Mean-field theory and entanglement in the transverse-field Ising model on a square pyramid

Each site has a spin ½ with Pauli matrices X, Y, Z, and a string is a product of these. Is the lowest energy of a product of single-site states also a lower bound on the lowest eigenvalue E₀?
  (a) H = Z₁Z₂ + Z₁Z₄ + Z₁Z₅ + Z₂Z₃ + Z₂Z₅ + Z₃Z₄ + Z₃Z₅ + Z₄Z₅ − 3X₁ − 3X₂ − 3X₃ − 3X₄ − 3X₅
  (b) H = Z₁Z₂ + Z₁Z₄ + Z₁Z₅ + Z₂Z₃ + Z₂Z₅ + Z₃Z₄ + Z₃Z₅ + Z₄Z₅ − 2X₁ − 2X₂ − 2X₃ − 2X₄ − 2X₅

Bounds are rounded outwards (lower ones down, upper ones up). Percentages come from the rounded numbers as printed.

(a) Such a product, with Bloch vectors (xᵢ, yᵢ, zᵢ), has the energy E = z₁z₂ + z₁z₄ + z₁z₅ + z₂z₃ + z₂z₅ + z₃z₄ + z₃z₅ + z₄z₅ − 3x₁ − 3x₂ − 3x₃ − 3x₄ − 3x₅. Each vector has length at most 1, so with one Lagrange multiplier for each site,
  L = 3(x₁² + z₁²) + 3(x₂² + z₂²) + 3(x₃² + z₃²) + 3(x₄² + z₄²) + 3(x₅² + z₅²) ≤ 15,
and completing the squares gives
  2E + L + 15 = 3(x₁ − 1)² + 3(x₂ − 1)² + 3(x₃ − 1)² + 3(x₄ − 1)² + 3(x₅ − 1)² + (1/3)(3z₁ + z₂ + z₄ + z₅)² + (1/3)(z₂ + 3z₃ + z₄ + z₅)² + (1/21)(7z₂ − 2z₄ + z₅)² + (3/35)(5z₄ + z₅)² + (11/5)z₅².
So every product of single-site states, and every mixture of them, has E ≥ −(15 + 15)/2 = −15.

Now allow entanglement, and take these blocks side by side (unnormalized, with Z = 1 on ↑):
  4|↑↑⟩ + 5|↑↓⟩ + 5|↓↑⟩ + 4|↓↓⟩ on sites 1 and 4, with ⟨X₁⟩ = ⟨X₄⟩ = 40/41, ⟨Z₁⟩ = ⟨Z₄⟩ = 0, ⟨Z₁Z₄⟩ = −9/41
  3|↑↑↑⟩ + 4|↑↑↓⟩ + 4|↑↓↑⟩ + 4|↑↓↓⟩ + 4|↓↑↑⟩ + 4|↓↑↓⟩ + 4|↓↓↑⟩ + 3|↓↓↓⟩ on sites 2, 3 and 5, with ⟨X₂⟩ = ⟨X₃⟩ = ⟨X₅⟩ = 56/57, ⟨Z₂⟩ = ⟨Z₃⟩ = ⟨Z₅⟩ = 0, ⟨Z₂Z₃⟩ = ⟨Z₂Z₅⟩ = ⟨Z₃Z₅⟩ = −7/57
A term's mean is the product of its parts' means in the blocks. This gives ⟨H⟩ = −9/41 − 7/57 − 7/57 − 7/57 − 3·(40/41) − 3·(56/57) − 3·(56/57) − 3·(40/41) − 3·(56/57) ≤ −15.2836. That is 1.9% deeper than the bound on products. So mean-field theory gives no lower bound, and every ground state is entangled.

On any set of mutually anticommuting strings P, Σ⟨P⟩² ≤ 1, because the operator Σ⟨P⟩P has the mean Σ⟨P⟩² and squares to that same number. These inequalities can be added with weights. The weighted sets
  5 × {Z₁Z₂, X₁}
  5 × {Z₂Z₃, X₂}
  2 × {Z₁Z₄, X₁}
  3 × {Z₁Z₄, X₄}
  5 × {Z₃Z₄, X₃}
  1 × {Z₁Z₅, X₁}
  4 × {Z₁Z₅, X₅}
  3 × {Z₂Z₅, X₂}
  2 × {Z₂Z₅, X₅}
  3 × {Z₃Z₅, X₃}
  2 × {Z₃Z₅, X₅}
  5 × {Z₄Z₅, X₄}
add up to 5⟨Z₁Z₂⟩² + 5⟨Z₁Z₄⟩² + 5⟨Z₁Z₅⟩² + 5⟨Z₂Z₃⟩² + 5⟨Z₂Z₅⟩² + 5⟨Z₃Z₄⟩² + 5⟨Z₃Z₅⟩² + 5⟨Z₄Z₅⟩² + 8⟨X₁⟩² + 8⟨X₂⟩² + 8⟨X₃⟩² + 8⟨X₄⟩² + 8⟨X₅⟩² ≤ 40. By Cauchy–Schwarz, with each squared coupling divided by its coefficient in that sum,
  ⟨H⟩² ≤ 40·(1/5 + 1/5 + 1/5 + 1/5 + 1/5 + 1/5 + 1/5 + 1/5 + 9/8 + 9/8 + 9/8 + 9/8 + 9/8) = 289,
so all states have ⟨H⟩ ≥ −17.

Hence −17 ≤ E₀ ≤ −15.2836, a gap of 11% of the trial energy's depth below the spectrum's mean (at 0). Numerically (uncertified) E₀ ≈ −15.5558, so the lower bound has 84% of the slack.

(b) Here E = z₁z₂ + z₁z₄ + z₁z₅ + z₂z₃ + z₂z₅ + z₃z₄ + z₃z₅ + z₄z₅ − 2x₁ − 2x₂ − 2x₃ − 2x₄ − 2x₅. With
  L = 2(x₁² + z₁²) + 2(x₂² + z₂²) + 2(x₃² + z₃²) + 2(x₄² + z₄²) + 2(x₅² + z₅²) ≤ 10,
we have
  2E + L + 10 = 2(x₁ − 1)² + 2(x₂ − 1)² + 2(x₃ − 1)² + 2(x₄ − 1)² + 2(x₅ − 1)² + (1/2)(2z₁ + z₂ + z₄ + z₅)² + (1/2)(z₂ + 2z₃ + z₄ + z₅)² + z₅² + (z₂ − z₄)².
So every product of single-site states has E ≥ −(10 + 10)/2 = −10.

Now allow entanglement, and start from the state with X₁ = X₂ = X₃ = X₄ = X₅ = 1. With c = cos θ and s = sin θ, U = exp(iθG/2) has U†PU = cP + i·sPG if P anticommutes with G. Apply U in turn for
  G = Z₁Y₄, c₁ = 24/25, s₁ = −7/25
  G = Y₃Z₄, c₂ = 24/25, s₂ = −7/25
  G = Z₁Y₂, c₃ = 24/25, s₃ = −7/25
  G = Z₂Y₃, c₄ = 24/25, s₄ = −7/25
Only products of the fixed strings have nonzero means in the starting state, so ⟨Z₁Z₂⟩ = s₃ = −7/25, ⟨Z₁Z₄⟩ = s₁ = −7/25, ⟨Z₁Z₅⟩ = ⟨Z₂Z₅⟩ = ⟨Z₃Z₅⟩ = ⟨Z₄Z₅⟩ = 0, ⟨Z₂Z₃⟩ = s₁s₂s₃c₄ + c₂s₄ = −113232/390625, ⟨Z₃Z₄⟩ = s₂c₄ + s₁c₂s₃s₄ = −113232/390625, ⟨X₁⟩ = c₁c₃ = 576/625, ⟨X₂⟩ = c₃c₄ = 576/625, ⟨X₃⟩ = c₂c₄ − s₁s₂s₃s₄ = 357599/390625, ⟨X₄⟩ = c₁c₂ = 576/625, ⟨X₅⟩ = 1. This gives ⟨H⟩ = −7/25 − 7/25 − 113232/390625 − 113232/390625 − 2·(576/625) − 2·(576/625) − 2·(357599/390625) − 2·(576/625) − 2 ≤ −10.5002. That is 5.0% deeper than the bound on products, so the ground state is entangled.

The weighted sets
  5 × {Z₁Z₂, X₁}
  5 × {Z₂Z₃, X₂}
  2 × {Z₁Z₄, X₁}
  3 × {Z₁Z₄, X₄}
  5 × {Z₃Z₄, X₃}
  1 × {Z₁Z₅, X₁}
  4 × {Z₁Z₅, X₅}
  3 × {Z₂Z₅, X₂}
  2 × {Z₂Z₅, X₅}
  3 × {Z₃Z₅, X₃}
  2 × {Z₃Z₅, X₅}
  5 × {Z₄Z₅, X₄}
add up to 5⟨Z₁Z₂⟩² + 5⟨Z₁Z₄⟩² + 5⟨Z₁Z₅⟩² + 5⟨Z₂Z₃⟩² + 5⟨Z₂Z₅⟩² + 5⟨Z₃Z₄⟩² + 5⟨Z₃Z₅⟩² + 5⟨Z₄Z₅⟩² + 8⟨X₁⟩² + 8⟨X₂⟩² + 8⟨X₃⟩² + 8⟨X₄⟩² + 8⟨X₅⟩² ≤ 40. By Cauchy–Schwarz,
  ⟨H⟩² ≤ 40·(1/5 + 1/5 + 1/5 + 1/5 + 1/5 + 1/5 + 1/5 + 1/5 + 4/8 + 4/8 + 4/8 + 4/8 + 4/8) = 164,
so all states have ⟨H⟩ ≥ −2√41 ≥ −12.8063.

Hence −12.8063 ≤ E₀ ≤ −10.5002, a gap of 22% of the trial energy's depth below the spectrum's mean (at 0). Numerically E₀ ≈ −10.7904, so the lower bound has 87% of the slack.